Matching powers in a factorization for a linear rotor in an axial field

(a) A linear rotor has H = L² + V with V = 2 cos θ − (19/4) cos²θ + 2 cos³θ − cos⁴θ, in units of its rotational constant. E₀ is its lowest energy with L_z = 1. Choose the factorization so as to cancel as much of V as possible. Does it give E₀ exactly?
(b) As in (a), with V = −(27/4) cos²θ + 4 cos³θ − 4 cos⁴θ.

Bounds are rounded outwards (lower ones down, upper ones up). Gaps and percentages come from the rounded numbers as printed.

(a) Writing ψ = f(θ) sin θ e^(iϕ) turns H into −∇² + V on f, where ∇²f = f″ + 3f′ cot θ, with weight sin³θ, and V gains the constant 2. With c = cos θ ∈ [−1, 1] and the constant 2 included, V = −c⁴ + 2c³ − 19c²/4 + 2c + 2.

For real W(θ), integrating ‖f′ + Wf‖² by parts gives H = A†A + U, with A = d/dθ + W and U = V + div W − W², where div W = W′ + 3W cot θ. As A†A ≥ 0, E₀ ≥ inf U, and a number lies under U if the difference can be written with no negative term. Take W = (ac + b) sin θ, and cancel the coefficients in U of
  c⁴: a² − 1 = 0, take a = 1
  c³: 2ab + 2 = 2b + 2 = 0, so b = −1

With W = (c − 1) sin θ,
  div W = 5c² − 4c − 1 and W² = −c⁴ + 2c³ − 2c + 1
  U = c²/4
  U = c²/4 ≥ 0
so E₀ ≥ 0, though not with equality, as U isn't constant.

It pays to cancel less. For W = (c − 29/30) sin θ,
  div W = 5c² − 58c/15 − 1 and W² = −c⁴ + 29c³/15 + 59c²/900 − 29c/15 + 841/900
  U = c³/15 + 83c²/450 + c/15 + 59/900
  U − 1/20 = c³/15 + 83c²/450 + c/15 + 7/450 = (1/14)(c + 7/15)² + c²(c/15 + 178/1575) ≥ 0
so E₀ ≥ 1/20 = 0.05.

Upper bound. The mean energy of any trial state is at least E₀. Take f = 1 − c, so that f′ = sin θ. Averaging over the normalized measure, ⟨cⁿ⁺²⟩/⟨cⁿ⟩ = (n + 1)/(n + 5) and odd moments vanish, so ⟨c²⟩ = 1/5, ⟨c⁴⟩ = 3/35 and ⟨c⁶⟩ = 1/21. Then
  norm = ⟨c² − 2c + 1⟩ = 1/5 + 1 = 6/5
  kinetic = ⟨−c² + 1⟩ = −1/5 + 1 = 4/5
  potential = ⟨−c⁶ + 4c⁵ − 39c⁴/4 + 27c³/2 − 27c²/4 − 2c + 2⟩ = −1/21 − 117/140 − 27/20 + 2 = −7/30
and E₀ ≤ (4/5 − 7/30)/(6/5) = 17/36 < 0.473.

A more flexible state does better. Take f = 1 − c + c², so that f′ = (1 − 2c) sin θ. With ⟨c⁸⟩ = 1/33 as well,
  norm = ⟨c⁴ − 2c³ + 3c² − 2c + 1⟩ = 3/35 + 3/5 + 1 = 59/35
  kinetic = ⟨−4c⁴ + 4c³ + 3c² − 4c + 1⟩ = −12/35 + 3/5 + 1 = 44/35
  potential = ⟨−c⁸ + 4c⁷ − 47c⁶/4 + 39c⁵/2 − 85c⁴/4 + 27c³/2 − 11c²/4 − 2c + 2⟩ = −1/33 − 47/84 − 51/28 − 11/20 + 2 = −4441/4620
and E₀ ≤ (44/35 − 4441/4620)/(59/35) = 1367/7788 < 0.176.

So 0.050 ≤ E₀ ≤ 0.176, a gap of 1.3% of the height above the bottom of the well (9.84). Numerically (uncertified) E₀ ≈ 0.0856. On the same scale the lower bounds 0.000 and 0.050 miss it by 0.87% and 0.36%, and the upper bounds 0.473 and 0.176 by 3.9% and 0.92%.

(b) With c = cos θ ∈ [−1, 1] and the constant 2 included, V = −4c⁴ + 4c³ − 27c²/4 + 2.

Take W = (ac + b) sin θ, and cancel the coefficients in U of
  c⁴: a² − 4 = 0, take a = 2
  c³: 2ab + 4 = 4b + 4 = 0, so b = −1

With W = (2c − 1) sin θ,
  div W = 10c² − 4c − 2 and W² = −4c⁴ + 4c³ + 3c² − 4c + 1
  U = c²/4 − 1
  U + 1 = c²/4 ≥ 0
so E₀ ≥ −1, though not with equality, as U isn't constant.

It pays to cancel less. For W = (2c − 24/25) sin θ,
  div W = 10c² − 96c/25 − 2 and W² = −4c⁴ + 96c³/25 + 1924c²/625 − 96c/25 + 576/625
  U = 4c³/25 + 429c²/2500 − 576/625
  U + 576/625 = 4c³/25 + 429c²/2500 = c²(4c/25 + 429/2500) ≥ 0
so E₀ ≥ −576/625 > −0.922.

Upper bound. Take f = 1 − c, so that f′ = sin θ. Averaging over the normalized measure, ⟨cⁿ⁺²⟩/⟨cⁿ⟩ = (n + 1)/(n + 5) and odd moments vanish, so ⟨c²⟩ = 1/5, ⟨c⁴⟩ = 3/35 and ⟨c⁶⟩ = 1/21. Then
  norm = ⟨c² − 2c + 1⟩ = 1/5 + 1 = 6/5
  kinetic = ⟨−c² + 1⟩ = −1/5 + 1 = 4/5
  potential = ⟨−4c⁶ + 12c⁵ − 75c⁴/4 + 35c³/2 − 19c²/4 − 4c + 2⟩ = −4/21 − 45/28 − 19/20 + 2 = −157/210
and E₀ ≤ (4/5 − 157/210)/(6/5) = 11/252 < 0.044.

A more flexible state does better. Take f = 1 − c + 2c², so that f′ = (1 − 4c) sin θ. With ⟨c⁸⟩ = 1/33 as well,
  norm = ⟨4c⁴ − 4c³ + 5c² − 2c + 1⟩ = 12/35 + 1 + 1 = 82/35
  kinetic = ⟨−16c⁴ + 8c³ + 15c² − 8c + 1⟩ = −48/35 + 3 + 1 = 92/35
  potential = ⟨−16c⁸ + 32c⁷ − 63c⁶ + 55c⁵ − 151c⁴/4 + 19c³/2 + 13c²/4 − 4c + 2⟩ = −16/33 − 3 − 453/140 + 13/20 + 2 = −9403/2310
and E₀ ≤ (92/35 − 9403/2310)/(82/35) = −3331/5412 < −0.615.

So −0.922 ≤ E₀ ≤ −0.615, a gap of 2.2% of the height above the bottom of the well (13.9). Numerically (uncertified) E₀ ≈ −0.8957. On the same scale the lower bounds −1.000 and −0.922 miss it by 0.75% and 0.19%, and the upper bounds 0.044 and −0.615 by 6.8% and 2.0%.